Temple's inequality for hard-core bosons on an open chain of four sites

The bonds ⟨ij⟩ are 1–2, 2–3, 3–4. N bosons, at most one to a site, have H = Σ [V nᵢnⱼ − t(bᵢ†bⱼ + bⱼ†bᵢ)]. Enclose the lowest eigenvalue E₀ for
  (a) N = 2; t = 1; V = 6
  (b) N = 2; t = 1; V = −2
  (c) N = 2; t = 1; V = 8

Bounds on energies and overlaps are rounded outwards (lower ones down, upper ones up). Percentages come from the rounded numbers as printed.

(a) No off-diagonal element is positive, so by Perron–Frobenius some ground state is nonnegative and has every symmetry. Up to the site permutation (1 4)(2 3), the amplitudes (with their weights) are ψ₁ on 1100 (2), ψ₂ on 1010 (2), ψ₃ on 1001 (1), ψ₄ on 0110 (1). The weight w counts the configurations that share an amplitude. H is symmetric for the squared norm Σ wψ², and ⟨H⟩ = Σ wψ(Hψ)/Σ wψ². On the amplitudes, H acts as
  (Hψ)₁ = 6ψ₁ − ψ₂
  (Hψ)₂ = −ψ₁ − ψ₃ − ψ₄
  (Hψ)₃ = −2ψ₂
  (Hψ)₄ = −2ψ₂ + 6ψ₄

Delete row and column 2. What is left maps (1, 1, 1) to (6, 0, 6), so none of its levels is below the smallest entry-by-entry ratio of the second vector to the first (Barta). By interlacing, the second level of these equations is at least β = 0. Then ⟨(H − E₀)(H − β)⟩ ≥ 0 gives E₀ ≥ ⟨H⟩ − σ²/(β − ⟨H⟩), for a state of variance σ² with ⟨H⟩ < β (Temple), while E₀ ≤ ⟨H⟩.

ψ = (0, 3, 4, 1) has Hψ = (−3, −5, −6, 0), and
  ⟨ψ|ψ⟩ = 18 + 16 + 1 = 35
  ⟨ψ|Hψ⟩ = −30 − 24 = −54
  ⟨Hψ|Hψ⟩ = 18 + 50 + 36 = 104
So ⟨H⟩ = −54/35 ≤ −1.5428 and σ² = 104/35 − (54/35)² ≈ 0.5910. In terms of the three sums, Temple's bound is (β⟨ψ|Hψ⟩ − ⟨Hψ|Hψ⟩)/(β⟨ψ|ψ⟩ − ⟨ψ|Hψ⟩), so E₀ ≥ [−104]/[54] = −52/27 ≥ −1.9260.

ψ = (1, 8, 10, 2) has Hψ = (−2, −13, −16, −4), and
  ⟨ψ|ψ⟩ = 2 + 128 + 100 + 4 = 234
  ⟨ψ|Hψ⟩ = −4 − 208 − 160 − 8 = −380
  ⟨Hψ|Hψ⟩ = 8 + 338 + 256 + 16 = 618
So ⟨H⟩ = −380/234 = −190/117 ≤ −1.6239 and σ² = 618/234 − (380/234)² ≈ 0.0039. Then E₀ ≥ [−618]/[380] = −309/190 ≥ −1.6264. This state's squared overlap with the ground state is at least (β − ⟨H⟩)/(β − E₀) (Eckart), and so by the lower bound at least 0.998.

Hence −1.6264 ≤ E₀ ≤ −1.6239, a gap of 0.15% of the trial energy's depth below the best unsymmetrized configuration (at 0). Numerically (uncertified) E₀ ≈ −1.62456, so the lower bound has 74% of the slack.

(b) Now
  (Hψ)₁ = −2ψ₁ − ψ₂
  (Hψ)₂ = −ψ₁ − ψ₃ − ψ₄
  (Hψ)₃ = −2ψ₂
  (Hψ)₄ = −2ψ₂ − 2ψ₄

Delete row and column 2. What is left maps (1, 1, 1) to (−2, 0, −2), so β = −2.

ψ = (2, 2, 1, 4) has Hψ = (−6, −7, −4, −12), and
  ⟨ψ|ψ⟩ = 8 + 8 + 1 + 16 = 33
  ⟨ψ|Hψ⟩ = −24 − 28 − 4 − 48 = −104
  ⟨Hψ|Hψ⟩ = 72 + 98 + 16 + 144 = 330
So ⟨H⟩ = −104/33 ≤ −3.1515 and σ² = 330/33 − (104/33)² ≈ 0.0680. Then E₀ ≥ [−2·(−104) − 330]/[−2·33 + 104] = −61/19 ≥ −3.2106.

ψ = (7, 8, 5, 14) has Hψ = (−22, −26, −16, −44), and
  ⟨ψ|ψ⟩ = 98 + 128 + 25 + 196 = 447
  ⟨ψ|Hψ⟩ = −308 − 416 − 80 − 616 = −1420
  ⟨Hψ|Hψ⟩ = 968 + 1352 + 256 + 1936 = 4512
So ⟨H⟩ = −1420/447 ≤ −3.1767 and σ² = 4512/447 − (1420/447)² ≈ 0.0023. Then E₀ ≥ [−2·(−1420) − 4512]/[−2·447 + 1420] = −836/263 ≥ −3.1788. This state's squared overlap with the ground state is at least 0.998.

Hence −3.1788 ≤ E₀ ≤ −3.1767, a gap of 0.18% of the trial energy's depth below the best unsymmetrized configuration (at −2). Numerically E₀ ≈ −3.17741, so the lower bound has 66% of the slack.

(c) Now
  (Hψ)₁ = 8ψ₁ − ψ₂
  (Hψ)₂ = −ψ₁ − ψ₃ − ψ₄
  (Hψ)₃ = −2ψ₂
  (Hψ)₄ = −2ψ₂ + 8ψ₄

Delete row and column 2. What is left maps (1, 1, 1) to (8, 0, 8), so β = 0.

ψ = (0, 3, 4, 1) has Hψ = (−3, −5, −6, 2), and
  ⟨ψ|ψ⟩ = 18 + 16 + 1 = 35
  ⟨ψ|Hψ⟩ = −30 − 24 + 2 = −52
  ⟨Hψ|Hψ⟩ = 18 + 50 + 36 + 4 = 108
So ⟨H⟩ = −52/35 ≤ −1.4857 and σ² = 108/35 − (52/35)² ≈ 0.8784. Then E₀ ≥ [−108]/[52] = −27/13 ≥ −2.0770.

ψ = (1, 10, 13, 2) has Hψ = (−2, −16, −20, −4), and
  ⟨ψ|ψ⟩ = 2 + 200 + 169 + 4 = 375
  ⟨ψ|Hψ⟩ = −4 − 320 − 260 − 8 = −592
  ⟨Hψ|Hψ⟩ = 8 + 512 + 400 + 16 = 936
So ⟨H⟩ = −592/375 ≤ −1.5786 and σ² = 936/375 − (592/375)² ≈ 0.0038. Then E₀ ≥ [−936]/[592] = −117/74 ≥ −1.5811. This state's squared overlap with the ground state is at least 0.998.

Hence −1.5811 ≤ E₀ ≤ −1.5786, a gap of 0.16% of the trial energy's depth below the best unsymmetrized configuration (at 0). Numerically E₀ ≈ −1.57944, so the lower bound has 66% of the slack.